Bounds on ground-state correlations in the attractive Hubbard model on the two-leg ladder at n = 1

Spin-½ electrons move on an infinite one-dimensional lattice with sites A and B in each cell. Each cell's bonds, with the far end's cell offset in brackets, are of two types:
  α (legs): A–A(1), B–B(1), with t = 1
  β (rungs): A–B, with t = 0.7
Each site has three bonds.

  H = −Σ_bonds t T_ij + Σ_sites (U/2) q_i²,

with T_ij = Σ_σ (c†_iσ c_jσ + h.c.) and q_i = n_i − 1. Here U = −6. There is n = 1 electron per site, and e is the ground-state energy per site. What can be proved about ⟨q(A0)²⟩ and ⟨T(A0,B0)⟩ and about other local means, in any ground state averaged over the translations and point symmetries of H? Sites are named by position, so B1 is site B of cell 1.

Bounds and proved ranges are rounded outwards (lower ends down, upper ends up), and a tiny safety margin can shift even round values. Percentages and ratios come from the printed numbers.

Averaging also over spin rotations and the particle–hole symmetry changes none of the means bounded here. The state's expectation values (moments) have the given density, and obey four more kinds of constraint. Minimizing and maximizing a mean over all symmetric moments that do so is a semidefinite program, whose dual certifies the range.

Positivity: ⟨O†O⟩ ≥ 0 for every O on one bond, and for all linear combinations of the following. Operators are taken from windows: those of radius 0 to 6, counted in bonds, around the site A0 hold 1, 4, 8, 12, 16, 20 and 24 sites. The largest supplies c_i; b_i. That of radius 2 supplies S_i; {n_i, n_i²}; c_i c_i; c†_i c_j; c_i c_j; q_i c_j; S_i c_j; c†_i c_j c_j; S_i S_j; S_i c_l; q_i c_l. Here a pair i, j is a bond; l is two bonds from i; b_iσ = (2n_i,−σ − 1)c_iσ; S is the spin. Adjoints and all spin components are included. Positivity is also imposed for all O on the sites A0 B0 A1 B1. These involve 822 moments and give e ≥ −3.5215.

Energy: a ground state lies below every trial state. Uncorrelated sites, filled at random so as to minimize just the on-site terms, have energy −3. A Hartree–Fock state in a doubled cell (densities that differ by up to 1.75 on equivalent sites) gives e ≤ −3.3903. Matrix-product states of bond dimension 16, 40 and 100 give e ≤ −3.4506, −3.4655 and −3.4680. So the moments' energy is held below −3.4680.

Stationarity: ⟨[H, O]⟩ = 0 for every number-conserving O. A search among O of low degree gave 19 independent equations with no new moments, raising the bound to −3.5200. Examples follow. We write P_ij = c†_i↑ c†_i↓ c_j↓ c_j↑ + h.c., X_ij = Σ_σ (c†_iσ c_jσ + h.c.)(n_i,−σ − ½), Y_ij = Σ_σ (c†_iσ c_jσ + h.c.)(n_i,−σ − n_j,−σ)², S_ij = ½ c†_i σ c_j + h.c. (σ being the Pauli matrices) and R_kij = c†_k↑ c†_k↓ (c_i↓ c_j↑ + c_j↓ c_i↑) + h.c.
O = Σ_σ (n_i,−σ − ½) c†_iσ c_jσ − h.c., with i = A2, j = A1, gives after merging equivalent terms
  −1 + 2⟨q(A1)²⟩ − ⟨q(A1) q(A2)⟩ + 4⟨S(A1)·S(A2)⟩ + 2⟨P(A1,A2)⟩ − 3⟨Y(A1,A2)⟩ + 0.7⟨X(A1,B2)⟩ + ⟨X(A0,A2)⟩ − 0.35⟨q(A2) T(A1,B2)⟩ + 1.4⟨S(A2)·S(A1,B2)⟩ + 0.7⟨R(A2,A1,B2)⟩ − 0.5⟨q(A2) T(A1,A3)⟩ + 2⟨S(A2)·S(A1,A3)⟩ + ⟨R(A2,A1,A3)⟩ = 0.
From the best trial state's unrounded means these terms are about −1.00, 1.75, 0.46, −0.15, 0.92, −1.96, −0.03, −0.03, 0.01, −0.05, 0.02, 0.07, −0.15 and 0.14, which cancel to two decimals. Without stationarity, the moments found at the lowest and highest ⟨q(A0)²⟩ make it −0.88 and 1.01.
O = Σ_σ (n_i,−σ − ½) c†_iσ c_jσ − h.c., with i = B0, j = A0, gives after merging equivalent terms
  −0.7 + 1.4⟨q(A0)²⟩ − 0.7⟨q(A0) q(B0)⟩ + 2.8⟨S(A0)·S(B0)⟩ + 1.4⟨P(A0,B0)⟩ − 3⟨Y(A0,B0)⟩ + 2⟨X(A0,B1)⟩ − ⟨q(B0) T(A0,B1)⟩ + 4⟨S(B0)·S(A0,B1)⟩ + 2⟨R(B0,A0,B1)⟩ = 0.
From the best trial state's unrounded means these terms are about −0.70000, 1.22485, 0.17399, −0.02909, 0.34584, −0.86970, −0.08138, 0.03002, −0.15504 and 0.06062, with sum 0.00011. Without stationarity, the moments found at the lowest and highest ⟨q(A0)²⟩ make it −0.35 and 0.46.

Stability: the state is a ground state of H − μN for some chemical potential μ, so ⟨O†[H − μN, O]⟩ ≥ 0. This is imposed for linear combinations of one-site operators from the window of radius 2. Particle–hole symmetry allows μ = 0, so they may add or remove particles. For Hermitian O it is the sum rule ⟨[O, [H, O]]⟩ ≥ 0:
  O = q(A0) gives 0.7⟨T(A0,B0)⟩ + 2⟨T(A0,A1)⟩ ≥ 0.

The table has the proved ranges as constraints are added, and then as some are weakened again.
constraints | ⟨q(A0)²⟩ | ⟨T(A0,B0)⟩ | seconds
single bonds and energy | 0.317 to 0.992 | −1.521 to 2.000 | 0.1
positivity and energy | 0.781 to 0.936 | 0.038 to 0.737 | 8
+ stationarity | 0.812 to 0.896 | 0.052 to 0.607 | 8
+ stability | 0.812 to 0.896 | 0.052 to 0.607 | 8
all four, with the mean-field ceiling −3.3903 | 0.763 to 0.920 | −0.106 to 0.737 | 8
no energy ceiling | 0.714 to 1.000 | −0.227 to 0.919 | 6
no energy ceiling and no stability | 0.000 to 1.000 | −1.157 to 1.155 | 5
For ⟨q(A0)²⟩, stationarity narrows the range by 46%. With no ceiling it is 3.4 times as wide, and there stability cuts 71% of the range. For ⟨T(A0,B0)⟩, stationarity narrows the range by 21%. With no ceiling it is 2.1 times as wide, and there stability cuts 50% of the range.

With all constraints, the proved ranges are these, beside uncertified values.
mean | bonds apart | proved range | best trial state | mean field
⟨q(A0)²⟩ | 0 | 0.812 to 0.896 | 0.875 | 0.885
⟨T(A0,B0)⟩ | 1 | 0.052 to 0.607 | 0.335 | 0.379
⟨T(A0,A1)⟩ | 1 | 0.616 to 0.904 | 0.726 | 0.604
⟨S(A0)·S(B0)⟩ | 1 | −0.033 to 0.005 | −0.010 | −0.013
⟨S(A0)·S(A1)⟩ | 1 | −0.055 to −0.028 | −0.036 | −0.034
⟨S(A0)·S(B1)⟩ | 2 | −0.020 to 0.013 | −0.002 | −0.001
⟨S(A0)·S(A2)⟩ | 2 | −0.026 to 0.016 | −0.002 | −0.001
⟨S(A0)·S(B2)⟩ | 3 | −0.039 to 0.039 | −0.001 | −0.0003
⟨S(A0)·S(A3)⟩ | 3 | −0.043 to 0.045 | −0.0003 | −0.00006
⟨q(A0) q(B0)⟩ | 1 | −0.716 to 0.504 | −0.249 | −0.787
⟨q(A0) q(A1)⟩ | 1 | −0.769 to −0.089 | −0.461 | −0.815
⟨q(A0) q(A2)⟩ | 2 | −0.410 to 0.698 | 0.182 | 0.768
⟨q(A0) q(B1)⟩ | 2 | −0.493 to 0.676 | 0.178 | 0.768
⟨P(A0,B0)⟩ | 1 | −0.379 to 0.639 | 0.247 | 0.018
⟨P(A0,A1)⟩ | 1 | 0.115 to 0.600 | 0.460 | 0.046
⟨P(A0,A2)⟩ | 2 | −0.573 to 0.695 | 0.181 | 0.001

The sign of the spin correlation is antiferromagnetic for ⟨S(A0)·S(A1)⟩, and left open for ⟨S(A0)·S(B0)⟩, ⟨S(A0)·S(B1)⟩, ⟨S(A0)·S(A2)⟩, ⟨S(A0)·S(B2)⟩ and ⟨S(A0)·S(A3)⟩. The ranges prove, for instance, ⟨T(A0,A1)⟩ > ⟨T(A0,B0)⟩. They exclude the mean-field value of ⟨T(A0,A1)⟩, ⟨q(A0) q(B0)⟩, ⟨q(A0) q(A1)⟩, ⟨q(A0) q(A2)⟩, ⟨q(A0) q(B1)⟩ and ⟨P(A0,A1)⟩. The energy itself is known to 11% of the 0.4680 gained over the uncorrelated sites: −3.5200 ≤ e ≤ −3.4680.